Moment hierarchy for the spin-1 Heisenberg model on a bond-depleted simple cubic lattice, J = (0.2, 1, −1, 0.3)

Spins 1 sit on an infinite simple cubic lattice with 1/6 of its bonds removed. Its 3D cell has six sites (A1, A2, B1, B2, C1, C2), and C1(1,0,0) is C1 shifted by (1,0,0) cells. Each cell's 15 bonds form four symmetry classes:
class 1, J₁ = 0.2: A1–C1, A1–C1(1,0,0), A1–C1(0,1,0), A1–C1(1,1,0), A2–C2, A2–C2(−1,0,0), A2–C2(0,1,0), A2–C2(−1,1,0) (making sheets)
class 2, J₂ = 1: B1–B2, B1–B2(1,0,0), B1–B2(0,1,0), B1–B2(1,1,0) (making sheets)
class 3, J₃ = −1: A1–B1, A2–B2 (making dimers)
class 4, J₄ = 0.3: A1–A2(0,0,−1) (making dimers)
H = Σ J Sᵢ·Sⱼ counts each bond once, with ħ = 1. Bound the ground-state energy per site, e.

Bounds and proved ranges are rounded outwards (lower ends down, upper ends up). Gaps and percentages come from the printed numbers.

Let c₁, c₂, c₃, c₄ be the means of ⟨S·S⟩ over each class. Then e = (4/15)c₁ + (2/3)c₂ − (1/3)c₃ + 0.05 c₄. Adding angular momenta shows −c₃ ≥ −1 on a bond, 4c₁ ≥ −5 on a four-arm star (A1, C1, C1(1,0,0), C1(0,1,0), C1(1,1,0)), 4c₂ ≥ −5 on a four-arm star (B1, B2, B2(1,0,0), B2(0,1,0), B2(1,1,0)) and 4c₁ + c₄ ≥ −6 on a five-arm star (A1, C1, A2(0,0,−1), C1(1,0,0), C1(0,1,0), C1(1,1,0)). Multiplying by 1/3, 1/60, 1/6 and 0.05 and summing gives e ≥ −1.5500.

Any state bounds e from above. These repeat a unit along the given cell vectors, perhaps with commuting or disjoint gates on top, so that interval arithmetic can evaluate them on the infinite lattice.
optimized unit | repeated by | e ≤
six unentangled spins | (1,0,0) (0,1,0) (0,0,1) | −1.3166
six spins with 15 commuting gates exp(−iθSᶻSᶻ), one a bond, in local axes | (1,0,0) (0,1,0) (0,0,1) | −1.4104
two 10-site and one 4-site cluster | (2,−2,0) (1,1,0) (1,0,1) | −1.3748
two 10-site and one 4-site cluster joined by seven 3-site and one 2-site gate | (2,−1,0) (1,0,1) (0,2,0) | −1.4022

The matrix ⟨P†Q⟩ over any list of operators is positive semidefinite in every state. A ground state averaged over symmetries keeps its energy, so entries can be equated under translations and 16 point operations, and many vanish or coincide by spin symmetries and time reversal. Optimizing over the remaining entries, or moments, is a semidefinite program, whose dual certificate is verified in interval arithmetic. Lists are centred on A1, B1 and C1, with 1 included, and reach is the sum of an operator's sites' distances from the centre, in bonds. For example, with A1, C1, B1 as sites 0 to 2, the matrix's real part, summed over components, includes
P \ Q | S₀ | S₁ | S₂ | iS₀×S₁ | iS₀×S₂
S₀ | 2 | c₁ | c₃ | −c₁ | −c₃
S₁ | c₁ | 2 | ⟨S₁·S₂⟩ | c₁ | 0
S₂ | c₃ | ⟨S₁·S₂⟩ | 2 | 0 | c₃
iS₀×S₁ | −c₁ | c₁ | 0 | 4 − c₁ − ⟨(S₀·S₁)²⟩ | 2⟨S₁·S₂⟩ − Re⟨(S₀·S₁)(S₀·S₂)⟩
iS₀×S₂ | −c₃ | 0 | c₃ | 2⟨S₁·S₂⟩ − Re⟨(S₀·S₁)(S₀·S₂)⟩ | 4 − c₃ − ⟨(S₀·S₂)²⟩

rung | operators added (how many at each centre) | moments | e ≥ | relative gap to −1.4104 | uncertified c₁, c₂, c₃, c₄ | seconds
1 | Sᵢ to reach 1 (7+6+5) | 14 | −2.6334 | 87% | −2.00, −2.00, 2.00, −2.00 | <0.1
2 | Sᵢ to reach 2 (24+23+21) | 57 | −2.6334 | 87% | −2.00, −2.00, 2.00, −2.00 | <0.1
3 | Sᵢ·Sⱼ on bonds to reach 3 (27+26+24) | 158 | −2.6334 | 87% | −2.00, −2.00, 2.00, −2.00 | <0.1
4 | Sᵢ×Sⱼ on bonds to reach 3 (27+26+24) | 330 | −1.5029 | 6.6% | −1.19, −1.21, 0.96, −1.19 | 0.2
5 | rank-2 SᵢSⱼ on bonds to reach 3 (27+26+24) | 330 | −1.5020 | 6.5% | −1.19, −1.21, 0.96, −1.19 | 0.3
6 | products of spins two steps apart to reach 2 (96+81+66) | 1105 | −1.4638 | 3.8% | −1.16, −1.18, 0.94, −1.13 | 1
7 | three-spin products to reach 2 (60+40+24) | 1195 | −1.4616 | 3.6% | −1.15, −1.18, 0.94, −1.13 | 2
8 | Sᵢ to reach 5 (227+223+211) | 4056 | −1.4409 | 2.2% | −1.13, −1.16, 0.93, −1.11 | 30
Rank 2 is the symmetric traceless part of the tensor product, and pairs two steps apart get all three products. Three-spin products live on connected triples, as Sᵢ(Sⱼ·Sₖ) and Sᵢ·(Sⱼ×Sₖ). The levels of a bond require −c₃ ≥ −1, but rungs 1, 2 and 3 have −2.00, −2.00 and −2.00. Rung 4 has −0.96.

Starting from rung 7's −1.4616, each group of operators is either dropped or extended by one shell, and the extensions' gains were used to choose rung 8:
operators | e ≥ if dropped | next reach (how many) | moments | e ≥ if extended
Sᵢ | −1.4922 | 3 (60+61+55) | 1488 | −1.4481
Sᵢ·Sⱼ on bonds | −1.4648 | 5 (95+91+80) | 1833 | −1.4615
Sᵢ×Sⱼ on bonds | −1.4987 | 5 (95+91+80) | 2444 | −1.4501
rank-2 SᵢSⱼ on bonds | −1.4616 | 5 (95+91+80) | 3082 | −1.4616
products of spins two steps apart | −1.4727 | not run | – | –
three-spin products | −1.4638 | 3 (144+124+104) | 2060 | −1.4587
Dropping Sᵢ×Sⱼ on bonds costs most, 0.0371 or 72% of that rung's gap. Of the extensions that were run, that of Sᵢ gains most, 0.0135 or 26% of that rung's gap.

Rung 8 raises the −1.5500 worked out above to −1.4409, with a separate certificate that isn't printed. So −1.4409 ≤ e ≤ −1.4104, which is 0.0938 to 0.1243 below the unentangled state's −1.3166. Quantum Monte Carlo on 1536 sites at temperature 1/20 gives an uncertified −1.4272 ± 0.0003, 45% of the way from the lower bound to the upper. Minimizing and maximizing a mean under rung 7 and e ≤ −1.4104 bounds it too.
symmetry-averaged mean | rung 8, uncertified | best trial state | proved range
c₁ | −1.133 | −1.100 | −1.197 to −0.901
c₂ | −1.159 | −1.127 | −1.197 to −1.078
c₃ | 0.932 | 0.931 | not run
c₄ | −1.110 | −1.102 | −1.592 to 0.053 (valid, but the solve stopped short)
S·S on A1–B2 (2 steps) | −0.949 | not run | −1.117 to −0.685
S·S on A1–A1(1,0,0) (2 steps) | 0.957 | not run | ≥ 0.476
S·S on A1–B1(1,0,0) (3 steps) | 0.926 | not run | ≥ 0.621
S·S on A1–A2(1,0,−1) (3 steps) | −0.945 | not run | not run
S·S on A1–C2(0,1,0) (4 steps) | 0.981 | not run | not run

At other values of J₁, rung 7 and a state with commuting gates, its repeating unit and angles chosen afresh for each row, give these bounds, beside the rung's uncertified means:
J₁ | e ≥ | e ≤ | relative gap | c₁ | c₂ | c₃ | c₄ | S·S on A1–B2
−0.4 | −1.6899 | −1.6565 | 2.0% | 0.99 | −1.17 | 0.96 | −1.21 | −1.01
−0.2 | −1.4254 | −1.3910 | 2.5% | 0.99 | −1.17 | 0.96 | −1.25 | −1.01
0 | −1.1721 | −1.1270 | 4.0% | 0.00 | −1.18 | 0.94 | −1.43 | −1.00
0.4 | −1.7725 | −1.7068 | 3.8% | −1.17 | −1.18 | 0.93 | −1.01 | −0.97
0.6 | −2.0864 | −2.0061 | 4.0% | −1.18 | −1.18 | 0.92 | −0.95 | −0.96
1 | −2.7175 | −2.6075 | 4.2% | −1.19 | −1.18 | 0.91 | −0.88 | −0.95